Proving the ground-state spin of a tetrahedron of two-orbital ions with nine electrons as the hopping varies

The cluster has eight orbitals and nine electrons, with model parameters in eV:
- ions A, C and D: orbitals a and b at ε = 0; U = 2.5, J = 0.5
- ion B: orbitals a and b at ε = 0; U = 2.5, J = 0.5
Each atom has Σ εᵢnᵢ + U Σ nᵢ↑nᵢ↓, plus Kanamori's (U − 5J/2)nᵢnⱼ − 2J Sᵢ·Sⱼ + J(c†ᵢ↑c†ᵢ↓cⱼ↓cⱼ↑ + h.c.) for each pair of its orbitals. The hopping −t Σσ (c†ᵢσ cⱼσ + h.c.) has t = 0.6 for A(a)–B(a), B(a)–C(a), C(a)–D(a), A(a)–D(a), A(a)–C(a) and B(a)–D(a); t = 0.15 for A(b)–B(b), B(b)–C(b), C(b)–D(b), A(b)–D(b), A(b)–C(b) and B(b)–D(b).

Let H(λ) be this Hamiltonian with every hopping multiplied by λ. E(S) is the finite model's lowest energy with nine electrons and total spin S. Which spin is lowest at each point of 1 ≤ λ ≤ 2?

Lower bounds are rounded down (after a tiny safety margin that can shift even round values), intervals where the spin is proved are rounded inwards, and those that contain a crossing outwards. Percentages come from the printed intervals.

Values on a grid prove nothing in between, but each E is a minimum of functions linear in λ, and so is concave. It therefore lies above the chord through any two lower bounds, between their points, and below the straight line ⟨H(λ)⟩ of any one trial state, whose slope is that state's hopping energy per unit λ. The lower bounds below come from verified Cholesky factorizations (the numbers of multiplets are 1344 for S = 3/2 and eight for S = 7/2; 15 s in all), and the lines from the lowest state at each point, rounded upwards.

λ | E(3/2) ≥ | line above E(3/2) | E(7/2) ≥ | line above E(7/2) | other spins ≥
1 | 6.3816 | 8.2474 − 1.8657λ | 6.1999 | 8.0001 − 1.7999λ | 6.2802
1.48 | 5.3408 | 9.0336 − 2.495λ | 5.3359 | 8.0001 − 1.7999λ | 5.3673
1.5 | 5.2909 | 9.0428 − 2.5012λ | 5.2999 | 8.0001 − 1.7999λ | 5.3204
2 | 4.0093 | 9.2364 − 2.6135λ | 4.3999 | 8.0001 − 1.7999λ | 4.0341

The lines above E(3/2) from λ = 1.5 and 2 meet at λ ≈ 1.723954, at a height of 4.7308. The nearest rival chord, under the other spins, is at 4.7443 there and clears both ends too, so S = 3/2 on that whole interval. Between λ = 1.48 and 1.5, the chord under E(3/2) minus the line 8.0001 − 1.7999λ above E(7/2) goes from 0.004552 to −0.00935, which gives S = 7/2 from 1.48 up to 1.4865. Between λ = 1.5 and 1.48, the chord under E(7/2) minus the line 9.0428 − 2.5012λ above E(3/2) goes from 0.0089 to −0.005124, which gives S = 3/2 from 1.5 down to 1.4874. The points were chosen one at a time, each near the middle of a long stretch that was still open. Using every interval's chords and the lines from its two ends, they decide this much:

point added | proved | share of the range left open
1 and 2 | S = 7/2 on (1, 1.17); S = 3/2 on (1.94, 2) | 77%
1.5 | S = 7/2 on (1, 1.475); S = 3/2 on (1.488, 2) | 1.3%
1.48 | S = 7/2 on (1, 1.4865); S = 3/2 on (1.4874, 2) | 0.090%

The octet and the quartet cross somewhere in 1.4865 ≤ λ ≤ 1.4874. At λ = 1.48 their lines' slopes are −1.7999 and −2.495, so raising λ favours the quartet.